# Onsager's bound, improved by the squares of the random-phase approximation: one N–O σ bond and three lone pairs of fulminic acid with its N–O bond stretched to 1.35 Å

Fulminic acid (CHNO, SMILES C#[N+][O-]), with its N–O bond stretched from 1.18 to 1.35 Å. It lies along z. We keep 8 electrons in 5 localized RHF/6-31G orbitals, and freeze the other 14. Filled in the mean field: 1 = s(O), 2 = σ(N–O), 3 = px(O), 4 = py(O). Empty: 5 = σ*(N–O).

H = Σ h_pq E_pq + ½ Σ (pq|rs) (E_pq E_rs − δ_qr E_ps), where E_pq = a†_p↑ a_q↑ + a†_p↓ a_q↓. It is defined by these rounded integrals, in millihartree, with h_pq = h_qp and (pq|rs) = (qp|rs) = (rs|pq). Any others are zero.
h11 = −5443, h22 = −4893, h33 = −4773, h44 = −4773, h55 = −4476, h12 = −436, h15 = 151, h25 = 758
(11|11) = 824, (11|22) = 514, (11|33) = 717, (11|44) = 717, (11|55) = 668, (22|22) = 784, (22|33) = 533, (22|44) = 533, (22|55) = 709, (33|33) = 713, (33|44) = 645, (33|55) = 639, (44|44) = 713, (44|55) = 639, (55|55) = 772
(12|12) = 33, (13|13) = 135, (14|14) = 135, (15|15) = 94, (23|23) = 29, (24|24) = 29, (25|25) = 190, (34|34) = 34, (35|35) = 32, (45|45) = 32
(11|12) = 1, (11|15) = 49, (11|25) = −172, (22|12) = 41, (22|15) = −98, (22|25) = 56, (33|12) = 34, (33|15) = −20, (33|25) = −141, (44|12) = 34, (44|15) = −20, (44|25) = −141, (55|12) = 38, (55|15) = −62, (55|25) = −73
(12|15) = −48, (12|25) = −28, (13|23) = 30, (13|35) = −22, (14|24) = 30, (14|45) = −22, (15|25) = −12, (23|35) = −22, (24|45) = −22

Proved bounds are rounded outwards, the gaps between them come from the printed numbers, and a number after “at most” is rounded up. Means, estimates and other approximate numbers below are rounded one at a time, so a list of them can miss its exact total in the last digit, and one that shows as zero may just be small. The bounds and gains that are used to compare choices come from unrounded coefficients, so a proof with rounded ones can differ from them. Choices that are combined are tuned again together, so their gains do not simply add.

The aim is to bound the lowest energy E of 8 electrons from below, by writing H as nonnegative operators plus a one-electron operator. Write E12 for E_pq with p = 1 and q = 2, n1 = E11, T12 = E12 + E21 and |A|² = A†A.

## The repulsion as a sum of squares

Measure the densities from their mean-field values: δn1 = n1 − 2, δn2 = n2 − 2, δn3 = n3 − 2, δn4 = n4 − 2 and δn5 = n5. Let X_pq be δn_p for p = q and T_pq for p < q, and W = ½ Σ (pq|rs) X_pq X_rs, summed over p ≤ q and r ≤ s. Then H − W = Σ h_pq E_pq + J − S. Here J is the mean field's Hartree potential less its Hartree energy, and S = ½ Σ (pr|rq) E_pq is the self-interaction:
J = −20704 + 5544 n1 + 4728 n2 + 5216 n3 + 5216 n4 + 5310 n5 + 220 T12 − 178 T15 − 796 T25
S = 610.5 n1 + 532.5 n2 + 471.5 n3 + 471.5 n4 + 560 n5 + 45 T12 − 42.5 T15 − 54.5 T25

Completing the square in each X in turn (a Cholesky factorization) writes W as a sum of squares of Hermitian operators, whose weights are all positive: δn1 412, δn2 232, δn3 37, δn4 36, δn5 23, T12 5.4, T13 68, T14 68, T15 2.4, T23 11, T24 11, T25 5.2, T34 17, T35 7.7, T45 7.7. Dropping W, as Onsager did, leaves
H ≥ −20704 − 509.5 n1 − 697.5 n2 − 28.5 n3 − 28.5 n4 + 274 n5 − 261 T12 + 15.5 T15 + 16.5 T25
A one-electron operator is least when the lowest eigenvectors of its matrix are filled with two electrons each. Its eigenvalues, rounded down, are −881.4, −326.2, −28.5, −28.5 and 274.4, so E ≥ −20704 − 2·881.4 − 2·326.2 − 2·28.5 − 2·28.5 = −23233.2. Here and below, weights and slacks are shown rounded, but the weights' signs and the bounds on the eigenvalues were checked in exact arithmetic.

## A trial state

H is small enough to diagonalize numerically, so we use the ground state and its energy to choose a short trial state, allowing up to seven configurations and 26 determinants in all. For an upper bound, mix these configurations, where |↑↓222⟩ means a†_1↑ a†_2↓ a†_3↑ a†_3↓ a†_4↑ a†_4↓ a†_5↑ a†_5↓ acting on the vacuum, and so on:
φ1 = |22220⟩
φ2 = |20222⟩
φ3 = |02222⟩
φ4 = |↑↓222⟩ − |↓↑222⟩
φ5 = |22202⟩ + |22022⟩
The determinant |22220⟩ has the energy −2·5443 − 2·4893 − 2·4773 − 2·4773 + 824 + 784 + 713 + 713 + 4·514 + 4·717 + 4·717 + 4·533 + 4·533 + 4·645 − 2·33 − 2·135 − 2·135 − 2·29 − 2·29 − 2·34 = −22884. By the Slater–Condon rules, the lower triangle of ⟨φi|H + 22884|φj⟩ is
φ1: 0
φ2: 190, 2152
φ3: 94, 33, 2136
φ4: 24, −542, −462, 3774
φ5: 64, 58, 270, −120, 1870
Take ψ = 100 φ1 − 9 φ2 − 4 φ3 − 3 φ4 − 3 φ5. Then ⟨ψ|H + 22884|ψ⟩ = −241244 and ⟨ψ|ψ⟩ = 10133, so E ≤ −22884 − 241244/10133 ≤ −22907.8.

## Where the slack is

Dropping W treats every X as if it could stay at zero. But in |22220⟩ a transition density T_ia, from an orbital i to an emptier orbital a, has ⟨T_ia²⟩ = n_i − n_a, so the loss should be near ½ Σ (n_i − n_a)(ia|ia) = 94 + 190 + 32 + 32 = 348. The bounds are in fact about 325.4 apart, of which ⟨W⟩ in ψ is 306.0, and 19.4 is the one-electron operator's mean in ψ above its minimum.

## Squares that nearly vanish on the ground state

The de-excitation E_ia gives zero on the mean-field state, so a square built around it wastes little. With a little T_ia added, w E_ia + c T_ia = (w + c) E_ia + c E_ai has the form of an annihilation operator of the random-phase approximation. For any C = Σ c_pq X_pq and w > 0,
|w E_ia + C|²/w = w E_ai E_ia + ½ (T_ia C + C T_ia) + C²/w + ½ [E_ai − E_ia, C].
The two middle terms come out of W. The commutator is a one-electron operator, by [E_pq, E_rs] = δ_qr E_ps − δ_ps E_rq. The first term has to be paid for by the gap between the two orbitals' levels, which are the coefficients of n_i and n_a in the bound on H above. The operator E_ai E_ia is at most 2, and vanishes if a is empty or i is full, so for any split w = u + v with u, v ≥ 0,
2u (2 − n_i) + 2v n_a − w E_ai E_ia ≥ 0.
Subtracting this from H raises level i by 2u and lowers level a by 2v. For an estimate take C = c T_ia alone. It uses up the term ½ K T_ia² of W, where K = (ia|ia), when c + c²/w = K/2, and its commutator c (n_a − n_i) then gains c for each electron that i has more than a. The levels meet when 2w + 2c reaches their gap Δ, which gives c = KΔ/(2K + 2Δ).

| excitation i → a | K | Δ | c | w | estimated gain |
| --- | --- | --- | --- | --- | --- |
| 1 → 5 | 94 | 783.5 | 42 | 350 | 84 |
| 2 → 5 | 190 | 971.5 | 79.5 | 406 | 159 |
| 3 → 5 | 32 | 302.5 | 14.5 | 137 | 29 |
| 4 → 5 | 32 | 302.5 | 14.5 | 137 | 29 |

Excitations that share an orbital have to share its distance from the Fermi level, so begin with the best set that share none, leaving out any that gains under a tenth as much as the largest. That is 2 → 5 alone, for an estimated gain of 159. Once T_ia² is used up, W can stay positive only if its other terms with T_ia go too. So each further X_pq enters C with about (ia|pq)/(1 + 2c/w), less whatever any other squares already take of that coupling. Since all the levels have to fit around one Fermi level, we take w and its split into u and v from a numerical optimization of every coefficient, and then tune them to suit this rule for C.

For 2 → 5 take u = 250 and v = 0:
1000 − 500 n2 − 250 E52E25 ≥ 0
|250 E25 + C25|²/250 ≥ 0, with C25 = 73.2 T25 − 108 δn1 + 35 δn2 − 89 δn3 − 89 δn4 − 46 δn5 − 18 T12 − 8 T15
½ [E52 − E25, C25] = −73.2 n2 + 73.2 n5 + 4 T12 − 9 T15 + 40.5 T25

Subtract all these nonnegative operators from H. An exact Cholesky factorization confirms that what remains of W is still a sum of squares. Its terms in the T_ia² are roughly
47 T15² + 0.37 T25² + 16 T35² + 16 T45²
Dropping it leaves
H ≥ −21704 − 509.5 n1 − 124.3 n2 − 28.5 n3 − 28.5 n4 + 200.8 n5 − 265 T12 + 24.5 T15 − 24 T25
Its eigenvalues, rounded down, are −644.7, −28.5, −28.5, 5.2 and 206.3, so E ≥ −21704 − 2·644.7 − 2·28.5 − 2·28.5 + 2·5.2 = −23097.

The lower bound is at most 189.2 below the upper bound. Evaluating each nonnegative part in ψ shows where that slack lies.

| part | slack |
| --- | --- |
| the bound on E52E25 | 4.4 |
| the square for 2 → 5 | 16.4 |
| what remains of W | 151.0 |
| the one-electron part | 17.4 |

## What to add next

- A square for another excitation takes its exchange integral out of W, but competes for the same gaps.
- The bound on E_ai E_ia is loose when both electrons have moved from i to a. Squares of pair operators can put that slack to use. A plain square leaves a loss of K − 2c = K²/(K + Δ), which is roughly twice the pair's true correlation energy, so they should win back about half of that.
- Any sum q of the δn is an integer, so q(q + 1) ≥ 0 and q(q − 1) ≥ 0. Subtracting a multiple of the first spends some of W to lower those orbitals' levels, and of the second to raise them, which can leave more room for u and v.
- A leftover term in T_ia lets the one-electron part mix i and a without paying any repulsion. Centring the squares on another density adds that density's potential, which can cancel the term.

With every coefficient optimized numerically, the inequalities used so far would give about −23095.2. The table has a selection of candidates. The last column is how much each candidate would add to that, optimized in the same way (computed, not proved).

| candidate | evidence | gain |
| --- | --- | --- |
| a square for 1 → 5 | what remains of W's T15² term is 85 in ψ, and level 5 is now 710 above level 1 | 88.1 |
| a square for 3 → 5 | what remains of W's T35² term is 30 in ψ, and level 5 is now 229 above level 3 | 29.6 |
| a square for 4 → 5 | what remains of W's T45² term is 30 in ψ, and level 5 is now 229 above level 4 | 29.6 |
| pair squares for 2 → 5 | ½ K²/(K + Δ) ≈ 15.5 | 11.7 |
| an upward shift of levels 2 and 5 | now at −124 and 201 | 0.4 |
| a downward shift of level 3 | now at −29 | 0.0 |
| new centres | T25 has the coefficient −24, and level 5 is now 325 above level 2 | 16.4 |

Go through the best candidates in order of gain, keeping each that still adds enough to those already kept, up to three now and two more in a second and last round. What counts as enough is set afresh in each round, from its best gain and the distance to the upper bound. Take a square for 1 → 5, a square for 3 → 5 and a square for 4 → 5, for a bound of about −22954.9.

After that the others would add: pair squares for 2 → 5, 15.3; an upward shift of levels 2 and 5, 4.2; a downward shift of level 3, 0.4; new centres, 1.2.

Take pair squares for 2 → 5 as well, for a bound of about −22939.6.

## The improved proof

Start again from Onsager's form of H, with new weights and with operators D in place of the C. The weights are found as before, and the D follow the same rule as the C. With that rule and the rounding, the proof can fall short of the optimized bound.

With the pair operator P_p = a_p↓ a_p↑, the bound on E_ai E_ia still holds after subtracting 2u |P_i†|² + 2v |P_a|². Put in their place 2u |P_i† + t P_a†|² + 2v |P_a + t P_i|², which nearly vanish if −t is near the amplitude for moving the pair from i to a. Since 2 (P_a†P_i + P_i†P_a) = T_ia² − 2 E_ai E_ia + n_a − n_i, 2|P_i|² ≤ n_i and 2|P_a†|² ≤ 2 − n_a, that gives
2u (2 − n_i) + 2v n_a + ½ s (T_ia² + n_a − n_i) + u t² (2 − n_a) + v t² n_i − w E_ai E_ia ≥ 0,
where s = 2 (u + v) t and w = u + v + s. We round u t² and v t² up.

For 2 → 5 take u = 230, v = 0 and s = 58, so that t ≈ 0.13:
927.4 − 489 n2 + 25.3 n5 + 29 T25² − 288 E52E25 ≥ 0
|288 E25 + D25|²/288 ≥ 0, with D25 = 55.2 T25 − 123 δn1 + 39 δn2 − 102 δn3 − 102 δn4 − 54 δn5 − 21 T12 − 5.4 T15
½ [E52 − E25, D25] = −55.2 n2 + 55.2 n5 + 2.7 T12 − 10.5 T15 + 46.5 T25

For 1 → 5 take u = 170 and v = 0:
680 − 340 n1 − 170 E51E15 ≥ 0
|170 E15 + D15|²/170 ≥ 0, with D15 = 38.2 T15 + 31 δn1 − 67 δn2 − 16 δn3 − 16 δn4 − 44 δn5 − 34 T12 − 3.2 T25
½ [E51 − E15, D15] = −38.2 n1 + 38.2 n5 + 1.6 T12 + 37.5 T15 − 17 T25

For 3 → 5 take u = 71 and v = 0:
284 − 142 n3 − 71 E53E35 ≥ 0
|71 E35 + D35|²/71 ≥ 0, with D35 = 13.4 T35 − 16 T13 − 16 T23
½ [E53 − E35, D35] = −13.4 n3 + 13.4 n5 − 8 T15 − 8 T25

For 4 → 5 take u = 71 and v = 0:
284 − 142 n4 − 71 E54E45 ≥ 0
|71 E45 + D45|²/71 ≥ 0, with D45 = 13.4 T45 − 16 T14 − 16 T24
½ [E54 − E45, D45] = −13.4 n4 + 13.4 n5 − 8 T15 − 8 T25

Subtract all these nonnegative operators from H. An exact Cholesky factorization confirms that what remains of W is still a sum of squares. Its terms in the T_ia² are roughly
0.11 T15² + 0.16 T25² + 0.071 T35² + 0.071 T45²
Dropping it leaves
H ≥ −22879.4 − 131.3 n1 − 153.3 n2 + 126.9 n3 + 126.9 n4 + 128.5 n5 − 265.3 T12 + 4.5 T15 + 3 T25
Its eigenvalues, rounded down, are −407.9, 122.9, 126.9, 126.9 and 128.7, so E ≥ −22879.4 − 2·407.9 + 2·122.9 + 2·126.9 + 2·126.9 = −22941.8.

The lower bound is at most 34.0 below the upper bound. Evaluating each nonnegative part in ψ shows where that slack lies.

| part | slack |
| --- | --- |
| the bound on E52E25 | 1.1 |
| the square for 2 → 5 | 5.5 |
| the bound on E51E15 | 0.8 |
| the square for 1 → 5 | 11.3 |
| the bound on E53E35 | 0.1 |
| the square for 3 → 5 | 3.4 |
| the bound on E54E45 | 0.1 |
| the square for 4 → 5 | 3.4 |
| what remains of W | 5.3 |
| the one-electron part | 3.0 |

## Result

So −22941.8 ≤ E ≤ −22907.8 is proved for this Hamiltonian. The window is 34.0 millihartree wide, against the 23.8 by which the upper bound lies below the mean-field determinant. Diagonalizing in floating point gives E ≈ −22908.1, which isn't part of the proof.

# The same method for 3 electrons in 5 orbitals of ON···H···BeH with H1 1.07 Å from N and 2.57 Å from Be

The reacting complex ON···H···BeH, with H1 1.07 Å from N and 2.57 Å from Be, in a straight line. It lies in the xy plane. We keep 3 electrons in 5 localized ROHF/def2-SVP orbitals of the doublet, and freeze the other 18. Filled in the mean field: 1 = σ(H1–N). Half filled: 2 = sp(Be). Empty: 3 = pz(Be), 4 = p(Be), 5 = σ*(H1–N). The exchange integrals (pq|pq) listed below are rounded up, to keep the repulsion positive.

H = Σ h_pq E_pq + ½ Σ (pq|rs) (E_pq E_rs − δ_qr E_ps), where E_pq = a†_p↑ a_q↑ + a†_p↓ a_q↓. It is defined by these rounded integrals, in units of 10 millihartree, with h_pq = h_qp and (pq|rs) = (qp|rs) = (rs|pq). Any others are zero.
h11 = −186, h22 = −80, h33 = −55, h44 = −55, h55 = −87, h12 = 4, h15 = 1, h25 = −11
(11|11) = 77, (11|22) = 24, (11|33) = 17, (11|44) = 17, (11|55) = 67, (22|22) = 40, (22|33) = 33, (22|44) = 33, (22|55) = 26, (33|33) = 37, (33|44) = 33, (33|55) = 19, (44|44) = 37, (44|55) = 19, (55|55) = 64
(12|12) = 2, (15|15) = 17, (23|23) = 5, (24|24) = 5, (25|25) = 3, (34|34) = 2, (35|35) = 1, (45|45) = 1
(11|12) = −6, (11|15) = −5, (11|25) = 7, (22|12) = 2, (22|15) = 3, (22|25) = −3, (33|12) = 1, (33|15) = 2, (33|25) = −4, (44|12) = 1, (44|15) = 2, (44|25) = −4, (55|12) = −4, (55|25) = 6
(12|15) = 3, (12|25) = −1, (15|25) = −2, (23|35) = −1, (24|45) = −1

The aim is to bound the lowest energy E of 3 electrons from below, by writing H as nonnegative operators plus a one-electron operator.

## The repulsion as a sum of squares

Measure the densities from their mean-field values: δn1 = n1 − 2, δn2 = n2 − 1, δn3 = n3, δn4 = n4 and δn5 = n5. Then H − W = Σ h_pq E_pq + J − S.
J = −222 + 178 n1 + 88 n2 + 67 n3 + 67 n4 + 160 n5 − 10 T12 − 7 T15 + 11 T25
S = 48 n1 + 27.5 n2 + 22.5 n3 + 22.5 n4 + 43 n5 − 3 T12 − 3 T15 + 2 T25

Completing the square in each X in turn (a Cholesky factorization) writes W as a sum of squares of Hermitian operators, whose weights are all positive: δn1 39, δn2 16, δn3 4.8, δn4 3.2, δn5 2.4, T12 0.44, T15 5.3, T23 2.5, T24 2.5, T25 0.55, T34 1.0, T35 0.40, T45 0.40. Dropping W, as Onsager did, leaves
H ≥ −222 − 56 n1 − 19.5 n2 − 10.5 n3 − 10.5 n4 + 30 n5 − 3 T12 − 3 T15 − 2 T25
Its eigenvalues, rounded down, are −56.37, −19.32, −10.5, −10.5 and 30.17, so E ≥ −222 − 2·56.37 − 19.32 = −354.06.

## A trial state

H is small enough to diagonalize numerically, so we use the ground state and its energy to choose a short trial state, allowing up to seven configurations and 26 determinants in all. For an upper bound, mix these configurations, where |2↑000⟩ means a†_1↑ a†_1↓ a†_2↑ acting on the vacuum, and so on:
φ1 = |2↑000⟩
φ2 = |0↑002⟩
φ3 = |0200↑⟩
The determinant |2↑000⟩ has the energy −2·186 − 80 + 77 + 2·24 − 2 = −329. By the Slater–Condon rules, the lower triangle of ⟨φi|H + 329|φj⟩ is
φ1: 0
φ2: 17, 188
φ3: −3, 8, 171
Take ψ = 50 φ1 − 5 φ2 + φ3. Then ⟨ψ|H + 329|ψ⟩ = −4009 and ⟨ψ|ψ⟩ = 2526, so E ≤ −329 − 4009/2526 ≤ −330.58.

## Where the slack is

Dropping W treats every X as if it could stay at zero. But in |2↑000⟩ a transition density T_ia, from an orbital i to an emptier orbital a, has ⟨T_ia²⟩ = n_i − n_a, so the loss should be near ½ Σ (n_i − n_a)(ia|ia) = 0.5·2 + 17 + 0.5·5 + 0.5·5 + 0.5·3 = 24.5. The bounds are in fact about 23.48 apart, of which ⟨W⟩ in ψ is 21.17, and 2.30 is the one-electron operator's mean in ψ above its minimum. Rounding accounts for the remaining 0.01.

## Squares that nearly vanish on the ground state

| excitation i → a | K | Δ | c | w | estimated gain |
| --- | --- | --- | --- | --- | --- |
| 1 → 2 | 2 | 36.5 | 0.948 | 17.3 | 0.9 |
| 1 → 5 | 17 | 86 | 7.1 | 35.9 | 14.2 |
| 2 → 3 | 5 | 9 | 1.6 | 2.9 | 1.6 |
| 2 → 4 | 5 | 9 | 1.6 | 2.9 | 1.6 |
| 2 → 5 | 3 | 49.5 | 1.41 | 23.3 | 1.4 |

Excitations that share an orbital have to share its distance from the Fermi level, so begin with the best set that share none, leaving out any that gains under a tenth as much as the largest. That is 1 → 5 and 2 → 3, for an estimated gain of 15.8. Once T_ia² is used up, W can stay positive only if its other terms with T_ia go too. So each further X_pq enters C with about (ia|pq)/(1 + 2c/w), less whatever any other squares already take of that coupling.

For 1 → 5 take u = 7.4 and v = 14:
29.6 − 14.8 n1 + 28 n5 − 21.4 E51E15 ≥ 0
|21.4 E15 + C15|²/21.4 ≥ 0, with C15 = 6.51 T15 − 3.1 δn1 + 1.9 δn2 + 1.2 δn3 + 1.2 δn4 + 1.9 T12 − 1.2 T25
½ [E51 − E15, C15] = −6.51 n1 + 6.51 n5 + 0.6 T12 − 1.55 T15 + 0.95 T25

For 2 → 3 take u = 0 and v = 2.8:
5.6 n3 − 2.8 E32E23 ≥ 0
|2.8 E23 + C23|²/2.8 ≥ 0, with C23 = 1.59 T23 − 0.5 T35
½ [E32 − E23, C23] = −1.59 n2 + 1.59 n3 + 0.25 T25

Subtract all these nonnegative operators from H. An exact Cholesky factorization confirms that what remains of W is still a sum of squares. Its terms in the T_ia² are roughly
0.83 T12² + 0.0096 T15² + 0.0071 T23² + 2.5 T24² + 1.4 T25²
Dropping it leaves
H ≥ −251.6 − 34.69 n1 − 17.91 n2 − 17.69 n3 − 10.5 n4 − 4.51 n5 − 3.6 T12 − 1.45 T15 − 3.2 T25
Its eigenvalues, rounded down, are −35.57, −17.77, −17.69, −10.5 and −3.78, so E ≥ −251.6 − 2·35.57 − 17.77 = −340.51.

The lower bound is at most 9.93 below the upper bound.

| part | slack |
| --- | --- |
| the bound on E51E15 | 0.44 |
| the square for 1 → 5 | 1.43 |
| the bound on E32E23 | 0.00 |
| the square for 2 → 3 | 0.90 |
| what remains of W | 4.92 |
| the one-electron part | 2.22 |
| rounding of the total and of the rows above | 0.02 |

## What to add next

With every coefficient optimized numerically, the inequalities used so far would give about −340.43. The table has a selection of candidates. The last column is how much each candidate would add to that, optimized in the same way (computed, not proved).

| candidate | evidence | gain |
| --- | --- | --- |
| a square for 1 → 2 | what remains of W's T12² term is 0.8 in ψ, and level 2 is now 16.8 above level 1 | 1.55 |
| a square for 2 → 4 | what remains of W's T24² term is 2.5 in ψ, and level 4 is now 7.4 above level 2 | 1.32 |
| a square for 2 → 5 | what remains of W's T25² term is 1.4 in ψ, and level 5 is now 13.4 above level 2 | 1.89 |
| pair squares for 1 → 5 | ½ K²/(K + Δ) ≈ 1.40 | 1.37 |
| a downward shift of levels 1 and 5 | now at −34.7 and −4.5 | 0.00 |
| a downward shift of level 2 | now at −17.9 | 0.13 |
| an upward shift of level 2 | now at −17.9 | 0.00 |
| an upward shift of level 3 | now at −17.7 | 0.15 |
| new centres | T12 has the coefficient −3.6, and level 2 is now 16.8 above level 1 | 0.39 |

Take a square for 2 → 5, a square for 1 → 2 and pair squares for 1 → 5, for a bound of about −335.77.

After that the others would add: a square for 2 → 4, 1.31; a downward shift of levels 1 and 5, 0.00; a downward shift of level 2, 0.15; an upward shift of level 2, 0.00; an upward shift of level 3, 0.18; new centres, 0.45.

Take a square for 2 → 4 as well, for a bound of about −334.46.

## The improved proof

Start again from Onsager's form of H, with new weights and with operators D in place of the C.

For 1 → 5 take u = 8, v = 12 and s = 6.1, so that t ≈ 0.15:
32.38 − 18.77 n1 + 26.86 n5 + 3.05 T15² − 26.1 E51E15 ≥ 0
|26.1 E15 + D15|²/26.1 ≥ 0, with D15 = 4.62 T15 − 3.3 δn1 + 2.1 δn2 + 1.4 δn3 + 1.4 δn4 + 0.3 δn5 + 2.06 T12 − 1.32 T25
½ [E51 − E15, D15] = −4.62 n1 + 4.62 n5 + 0.66 T12 − 1.8 T15 + 1.03 T25

For 2 → 3 take u = 0 and v = 2:
4 n3 − 2 E32E23 ≥ 0
|2 E23 + D23|²/2 ≥ 0, with D23 = 1.44 T23 − 0.4 T35
½ [E32 − E23, D23] = −1.44 n2 + 1.44 n3 + 0.2 T25

For 2 → 5 take u = 0 and v = 5.2:
10.4 n5 − 5.2 E52E25 ≥ 0
|5.2 E25 + D25|²/5.2 ≥ 0, with D25 = 1.15 T25 + 4.3 δn1 − 1.8 δn2 − 2.6 δn3 − 2.6 δn4 + 3.9 δn5 − 0.33 T12 − 0.13 T15
½ [E52 − E25, D25] = −1.15 n2 + 1.15 n5 + 0.065 T12 − 0.165 T15 − 2.85 T25

For 1 → 2 take u = 3.5 and v = 0:
14 − 7 n1 − 3.5 E21E12 ≥ 0
|3.5 E12 + D12|²/3.5 ≥ 0, with D12 = 0.68 T12 − 3.5 δn1 + δn2 + 0.3 δn3 + 0.3 δn4 − 2.5 δn5 + 0.14 T15 − 0.22 T25
½ [E21 − E12, D12] = −0.68 n1 + 0.68 n2 − 2.25 T12 + 0.11 T15 + 0.07 T25

For 2 → 4 take u = 0 and v = 2:
4 n4 − 2 E42E24 ≥ 0
|2 E24 + D24|²/2 ≥ 0, with D24 = 1.44 T24 − 0.4 T45
½ [E42 − E24, D24] = −1.44 n2 + 1.44 n4 + 0.2 T25

Subtract all these nonnegative operators from H. An exact Cholesky factorization confirms that what remains of W is still a sum of squares. Its terms in the T_ia² are roughly
0.0044 T12² + 0.0034 T15² + 0.023 T23² + 0.023 T24² + 0.015 T25²
Dropping it leaves
H ≥ −268.38 − 24.93 n1 − 16.15 n2 − 15.94 n3 − 15.94 n4 − 13.03 n5 − 1.475 T12 − 1.145 T15 − 0.65 T25
Its eigenvalues, rounded down, are −25.3, −15.98, −15.94, −15.94 and −12.84, so E ≥ −268.38 − 2·25.3 − 15.98 = −334.96.

The lower bound is at most 4.38 below the upper bound.

| part | slack |
| --- | --- |
| the bound on E51E15 | 0.13 |
| the square for 1 → 5 | 0.34 |
| the bound on E32E23 | 0.00 |
| the square for 2 → 3 | 1.04 |
| the bound on E52E25 | 0.16 |
| the square for 2 → 5 | 0.33 |
| the bound on E21E12 | 0.11 |
| the square for 1 → 2 | 0.21 |
| the bound on E42E24 | 0.00 |
| the square for 2 → 4 | 1.04 |
| what remains of W | 0.21 |
| the one-electron part | 0.81 |

## Result

So −334.96 ≤ E ≤ −330.58 is proved for this Hamiltonian. The window is 4.38 wide (about 44 millihartree), against the 1.58 by which the upper bound lies below the mean-field determinant. Diagonalizing in floating point gives E ≈ −330.67, which isn't part of the proof.